The anatomy of a DQG certificate for [1.1.1]propellane (C₅H₆) with C1–H1 at 2.2 Å, (8e, 8o)

The model geometry is D3h, with these bond lengths in Å: C1–C2, C1–C4, C2–C3, C2–C5, C3–C4, C4–C5 1.51; C2–C4 1.60; C1–H1, C1–H2, C3–H3, C3–H4, C5–H5, C5–H6 1.08. Angle: H1–C1–C2 118°. Dihedrals: C1–C2–C4–C3 −120°, H1–C1–C2–C4 about −109°. From there C1–H1 is set to 2.2 Å, the pieces moving rigidly. H is the Coulomb Hamiltonian of 8 electrons in the 8 natural orbitals of a ¹A′ CASSCF/6-31G solution, with 14 inner orbitals (11 a′, 3 a″) kept full. This finite model is defined by its integrals in double precision, and its lower bounds say nothing about the continuum.

Orbitals (Cs labels; main atomic weights):
1 (a′): σ(C–C, C–H); C2/C4 2p 29%, C5 2p 20%, C1 2p 12%
2 (a′): σ(C1–H2); H2 1s 31%, C1 2p 28%, C2/C4 2p 14%
3 (a″): σ(C4–C5, C2–C5); C5 2p 49%, C2/C4 2p 39%
4 (a′): σ(C1–H1); H1 1s 50%, C1 2p 39%
5 (a′): σ*(C1–H1); H1 1s 49%, C1 2p 39%
6 (a″): σ*(C4–C5, C2–C5); C5 2p 49%, C2/C4 2p 34%
7 (a′): σ*(C1–H2); H2 1s 35%, C1 2p 15%, C5 2p 13%
8 (a′): σ*(C–C, C–H); C2/C4 2p 23%, H2 1s 20%, C5 2p 14%

The determinant Φ with occupations |22220000⟩ lies at −192.3667 hartree. E is H's lowest singlet eigenvalue, in millihartree (mEh) from there, and −E will be called the correlation energy. Which spin and symmetry blocks of the D, Q and G conditions carry the lower bound, and which squares hold its slack?

Energy bounds are rounded outwards (lower ones down, upper ones up). The gaps and percentages that follow come from the printed numbers, except the channels' shares in Φ and Ψ, which are rounded to add up to 100%.

⟨H⟩ is linear in the one- and two-electron density matrices (the moments), so its minimum under conditions that every state obeys is a lower bound, here certified in interval arithmetic. The minimizing moments are called the optimum. With annihilators a, occupations n = a†a and their total N, ⟨B†B⟩ ≥ 0 for any linear combination B of monomials aa (D), a†a† (Q) or a†a (G). For aaa (T1) or a†aa (T2), the three-electron terms cancel in ⟨B†B + BB†⟩ ≥ 0. T2′ is ⟨B†B + CC†⟩ ≥ 0, where C is of type a†aa and B adds single annihilators to it. The moments are spin-invariant, and obey the sum rules ⟨X(N − 8)⟩ = ⟨XS_z⟩ = 0 for X = 1 or a†a. So the 8 electrons form 10 singlet and 18 triplet pairs, as do the 8 holes. The singlet operators are P(p,q) = (a_p↑a_q↓ + a_q↑a_p↓)/√2, P(p,p) = a_p↑a_p↓ and C(p,q) = (a†_p↑a_q↑ + a†_p↓a_q↓)/√2, and the triplets are represented by R(p,q) = a_p↑a_q↑ and M(p,q) = a†_p↑a_q↓. Each condition thus splits into a singlet and a triplet channel, which are matrices with a row for each operator.

Full CI (924 ¹A′ functions) gives a state Ψ with the leading weights |22220000⟩ 0.821, |22202000⟩ 0.147, |22020200⟩ 0.0069, |11220011⟩ 0.0035, |12120101⟩ 0.0024, |12120110⟩ 0.0022 and occupations 1.984, 1.980, 1.972, 1.694, 0.306, 0.027, 0.019, 0.016. Ψ proves E ≤ −132.1468 and is numerically exact, so a lower bound's gap to that is its own slack. DQG gives E ≥ −135.93 in 0.4 s, a gap of 3.7832 mEh, or 2.9% of the correlation energy.

The multipliers found write H − L = Σ w B†B, with L the bound and w ≥ 0 in mEh, up to the sum rules and the spin average. So in Φ the squares add up to −L = 135.93 mEh. These are the largest, with the leading terms of each normalized B (all such details are uncertified).
block | terms of B that annihilate Φ | its other terms | w | ⟨B†B⟩ in Φ | product
G singlet A′ | 0.50 C(5,5) + 0.46 C(4,5) − 0.20 C(7,7) + … | 0.49 C(4,4) + 0.20 C(5,4) − 0.19 C(1,1) − 0.18 C(2,2) − 0.13 C(3,3) + … | 647 | 0.040 | 25.9
G singlet A′ | 0.66 C(2,7) + 0.47 C(1,8) + 0.42 C(2,8) + … | 0.09 C(5,4) + 0.07 C(7,2) + 0.04 C(8,1) + 0.04 C(8,2) + 0.03 C(7,1) + … | 934 | 0.017 | 15.9
G singlet A′ | 0.56 C(4,5) − 0.43 C(3,6) − 0.28 C(1,7) + … | 0.24 C(5,4) − 0.19 C(4,4) + 0.12 C(3,3) + 0.06 C(2,2) + … | 219 | 0.058 | 12.7
G singlet A′ | 0.48 C(3,6) − 0.41 C(1,7) − 0.39 C(2,8) + … | −0.19 C(2,2) + 0.13 C(3,3) + 0.09 C(6,3) + 0.06 C(4,4) − 0.05 C(7,1) + … | 878 | 0.014 | 12.3
That is 49% of the sum.

In Ψ they add up to the gap, and the bound would be exact if every B annihilated Ψ. These are the largest there.
block | terms of B that annihilate Φ | its other terms | w | ⟨B†B⟩ in Ψ | product
G triplet A′ | 0.57 M(2,7) + 0.51 M(2,8) + 0.43 M(1,7) + … | −0.06 M(7,2) − 0.05 M(8,2) − 0.04 M(7,1) − 0.03 M(8,1) + 0.02 M(5,2) + … | 859 | 0.00035 | 0.301
G singlet A′ | 0.50 C(5,5) + 0.46 C(4,5) − 0.20 C(7,7) + … | 0.49 C(4,4) + 0.20 C(5,4) − 0.19 C(1,1) − 0.18 C(2,2) − 0.13 C(3,3) + … | 647 | 0.00034 | 0.220
G singlet A′ | 0.38 C(7,8) + 0.37 C(1,2) + 0.33 C(8,7) + … | −0.25 C(3,3) + 0.18 C(2,2) + 0.14 C(4,4) − 0.06 C(1,1) + 0.06 C(6,3) + … | 1545 | 0.00014 | 0.216
G singlet A″ | 0.54 C(6,8) + 0.45 C(3,1) − 0.42 C(6,7) + … | none above 0.01 | 109 | 0.0018 | 0.196
That is 25% of the sum.

Each channel's share of those two sums, over all its squares before rounding, and the bound without it:
channel | rows | in Φ | in Ψ | E ≥ without it | factor on the gap
D singlet | 36 | 9% | 8% | −137.92 | ×1.53
D triplet | 28 | < 1% | 13% | −136.31 | ×1.10
Q singlet | 36 | 5% | 6% | −138.59 | ×1.70
Q triplet | 28 | < 1% | 2% | −135.97 | ×1.01
G singlet | 64 | 65% | 50% | −287.2 | ×41.0
G triplet | 64 | 21% | 21% | −143.50 | ×3.00

Without the G singlet, the optimum violates G, for example on orbitals 3 [σ(C4–C5, C2–C5)], 4 [σ(C1–H1)], 5 [σ*(C1–H1)] and 6 [σ*(C4–C5, C2–C5)]. Take B₁ = a†₅↑a₄↑, B₂ = a†₄↓a₅↓ and B₃ = a†₃↑a₆↑.
rounded mean of | Ψ | optimum
B₁†B₁ = n₄↑(1−n₅↑) = n₄↑ − n₄↑n₅↑ | 0.847 | 0.803
B₂†B₂ = (1−n₄↓)n₅↓ = n₅↓ − n₄↓n₅↓ | 0.152 | 0.196
B₃†B₃ = (1−n₃↑)n₆↑ = n₆↑ − n₃↑n₆↑ | 0.012 | 0.096
B₁†B₂ = a†₄↑a₅↑a†₄↓a₅↓ = a†₄↑a†₄↓a₅↓a₅↑ | −0.358 | −0.344
B₁†B₃ = a†₄↑a₅↑a†₃↑a₆↑ = −a†₃↑a†₄↑a₆↑a₅↑ | 0.004 | 0.263
B₂†B₃ = a†₅↓a₄↓a†₃↑a₆↑ = −a†₃↑a†₅↓a₆↑a₄↓ | −0.002 | 0.021
For B = B₁ + B₂ − B₃, the last column gives ⟨B†B⟩ = 0.803 + 0.196 + 0.096 − 2×0.344 − 2×0.263 − 2×0.021 = −0.161, against 0.291 in Ψ.

Without the G triplet, the optimum violates G, for example on orbitals 6 [σ*(C4–C5, C2–C5)], 7 [σ*(C1–H2)] and 8 [σ*(C–C, C–H)]. Take B₁ = a†₇↑a₈↓ and B₂ = a†₆↑a₆↓.
rounded mean of | Ψ | optimum
B₁†B₁ = (1−n₇↑)n₈↓ = n₈↓ − n₇↑n₈↓ | 0.005 | 0.001
B₂†B₂ = (1−n₆↑)n₆↓ = n₆↓ − n₆↑n₆↓ | 0.004 | −0.001
B₁†B₂ = a†₈↓a₇↑a†₆↑a₆↓ = a†₆↑a†₈↓a₇↑a₆↓ | 0.002 | 0.004
The last column's −0.001 for B₂ is already impossible, and the cross term makes it worse. For B = B₁ − B₂, ⟨B†B⟩ = 0.001 − 0.001 − 2×0.004 = −0.008, against 0.005 in Ψ.

Without the Q singlet, the optimum violates Q, for example on orbitals 3 [σ(C4–C5, C2–C5)], 4 [σ(C1–H1)] and 5 [σ*(C1–H1)]. Take B₁ = a†₃↑a†₃↓ and B₂ = a†₄↑a†₅↓.
rounded mean of | Ψ | optimum
B₁†B₁ = (1−n₃↑)(1−n₃↓) = 1 − n₃↑ − n₃↓ + n₃↑n₃↓ | 0.009 | 0.007
B₂†B₂ = (1−n₄↑)(1−n₅↓) = 1 − n₄↑ − n₅↓ + n₄↑n₅↓ | 0.001 | 0.000
B₁†B₂ = a₃↓a₃↑a†₄↑a†₅↓ = a†₄↑a†₅↓a₃↓a₃↑ | 0.000 | 0.023
In the last column B₂ has a mean square of about zero, which by Cauchy–Schwarz leaves no room for such a cross term. For B = B₁ − B₂, ⟨B†B⟩ = 0.007 + 0.000 − 2×0.023 = −0.039, against 0.010 in Ψ.

Without the D singlet, the optimum violates D, for example on orbitals 4 [σ(C1–H1)], 5 [σ*(C1–H1)] and 8 [σ*(C–C, C–H)]. Take B₁ = a₈↓a₈↑ and B₂ = a₅↓a₄↑.
rounded mean of | Ψ | optimum
B₁†B₁ = n₈↑n₈↓ | 0.003 | 0.002
B₂†B₂ = n₄↑n₅↓ | 0.001 | 0.001
B₁†B₂ = a†₈↑a†₈↓a₅↓a₄↑ | 0.000 | 0.012
In the last column the cross term's size exceeds the Cauchy–Schwarz limit √(0.002×0.001) = 0.001. For B = B₁ − B₂, ⟨B†B⟩ = 0.002 + 0.001 − 2×0.012 = −0.021, against 0.004 in Ψ.

Without the D triplet, the optimum violates D, for example on orbitals 1 [σ(C–C, C–H)], 2 [σ(C1–H2)], 3 [σ(C4–C5, C2–C5)], 6 [σ*(C4–C5, C2–C5)], 7 [σ*(C1–H2)] and 8 [σ*(C–C, C–H)]. Take B₁ = a₇↑a₁↑, B₂ = a₈↑a₂↑ and B₃ = a₆↑a₃↑.
rounded mean of | Ψ | optimum
B₁†B₁ = n₁↑n₇↑ | 0.00611 | 0.00516
B₂†B₂ = n₂↑n₈↑ | 0.00430 | 0.00289
B₃†B₃ = n₃↑n₆↑ | 0.00177 | 0.00139
B₁†B₂ = a†₁↑a†₇↑a₈↑a₂↑ | −0.00331 | −0.00317
B₁†B₃ = a†₁↑a†₇↑a₆↑a₃↑ | 0.00099 | 0.00110
B₂†B₃ = a†₂↑a†₈↑a₆↑a₃↑ | 0.00083 | 0.00096
For B = B₁ + B₂ − B₃, the last column gives ⟨B†B⟩ = 0.00516 + 0.00289 + 0.00139 − 2×0.00317 − 2×0.00110 − 2×0.00096 = −0.00102, against 0.00192 in Ψ.

Dropping a single symmetry block of G gives these lower bounds, and factors on the gap.
symmetry | rows | singlet | triplet
A′ | 40 | −284.5 (×40.3) | −143.20 (×2.92)
A″ | 24 | −141.01 (×2.34) | −136.26 (×1.09)

Adding three-index channels to DQG, one at a time:
added | rows | E ≥ | gap closed | seconds
T1 doublet | 168 | −132.999 | 77% | 0.8
T1 quartet | 56 | −135.62 | 8.2% | 0.5
T2′ doublet | 520 | −132.2154 | 98% | 5.3
T2′ quartet | 224 | −133.085 | 75% | 0.8
all four | 968 | −132.2141 | 98% | 6.6